The shared triton in the enol of 2-fluoromalonaldehyde

In the enol of 2-fluoromalonaldehyde (SMILES O=C/C(F)=C\O), let x be the part of the nuclei's displacement that changes sign when the triton moves from one O to the other, and y the accompanying part that does not, in mass-weighted units of 0.655 and 0.682 √u Å. In cm⁻¹, on the whole plane,

H = −39.3 ∂²/∂x² − 36.2 ∂²/∂y² + V(x) + 3830(y − x²)², V = −3056x² + 1772x⁴.

The surface was fitted to MP2/def2-TZVP energies near the valley, for |x| ≤ 1 (rms error 80 cm⁻¹); the rounded numbers define H. With other modes frozen and an approximate barrier, its splittings can be far from the molecule's. Bound the lowest levels that are even and odd in x, E₀ and E₁, and δ = E₁ − E₀. All claims are about this model, not about experiment.

Bounds, including intermediate ones, derived ones and any figure marked "at least", are rounded outwards (lower ones down, upper ones up). Percentages and values of δ come from the printed numbers.

The valley y = x² has minima of −1317.6 at x = ±0.929. At each x, the motion in y is an oscillator with ground energy √(36.2·3830) ≥ 372.351. Replacing it by that number lowers H (Brattsev and Epstein's form of the Born–Oppenheimer bound). The remaining −39.3 d²/dx² + V has certified levels above −855.891 and −851.172, so E₀ and E₁ are at least −483.540 and −478.821.

The same oscillator state, f(x)exp(−a(y − x²)²/2) with a = √(3830/36.2), gives Born and Huang's upper bounds. Its dependence on x adds 2·39.3·ax² ≤ 808.5x² to V, and the levels are at most 22.116 and 61.050. Holding the Gaussian at y = 0.71 instead turns V into 1930.703 − 8494.6x² + 5602x⁴, and gives −128.360 and −128.000.

For a convergent lower bound, set aside 0.2 of the spring as a fixed oscillator:

3830(y − x²)² = 766(y − 0.71)² + 3064S² − (766/0.8)(x² − 0.71)², S = y − 0.71 − (x² − 0.71)/0.8.

V plus the negative term is about −21667.82 + 6611.55x² + 814.5(x² − 5.1)². So H is two oscillators, with quanta 1019.5 and 333.04, plus squares. Bazley and Fox's S² ≥ SPS, with P the projector on products of N states in x, of one parity, and L in y, and the like for the other square, leaves a finite matrix. The upper ends are Ritz values in (N + 1) × (L + 1) states. Past 8 × 6, each row is the tightest on E₀ of three sizes tried.

N × L | E₀ | E₁ | δ | time
3 × 2 | [−14712, −67] | [−13618, −127] | [−13551, 14585] | 30 ms
4 × 3 | [−12507, −201] | [−11379, −221] | [−11178, 12286] | 30 ms
6 × 4 | [−7889, −249] | [−6693, −244] | [−6444, 7645] | 30 ms
8 × 6 | [−3056, −252] | [−1844, −247] | [−1592, 2809] | 40 ms
11 × 8 | [−252.356, −252.275] | [−247.328, −247.246] | [4.94, 5.11] | 60 ms
15 × 11 | [−252.2916, −252.2897] | [−247.2636, −247.2616] | [5.0261, 5.0300] | 200 ms

This passes the adiabatic lower bound at 11 × 8. Relative to the zero-point energy 1070, that bound is off by 22%, Born and Huang's by 26% and the fixed Gaussian's by 12%. For this model of the enol of 2-fluoromalonaldehyde with a triton, the best bounds above give 5.0261 ≤ δ ≤ 5.0300. Differences of one-sided bounds are not bounds: the valley alone gives δ ≈ 4.719 (too low), Born and Huang's state gives δ ≈ 38.934 (too high) and the fixed Gaussian gives δ ≈ 0.36 (too low). E₀ lies below the saddle's energy plus the zero-point energy in y, by at least 620.

Gaps and ratios use the printed bounds unless stated. Intermediate decimals and uncertified values are each rounded from full precision.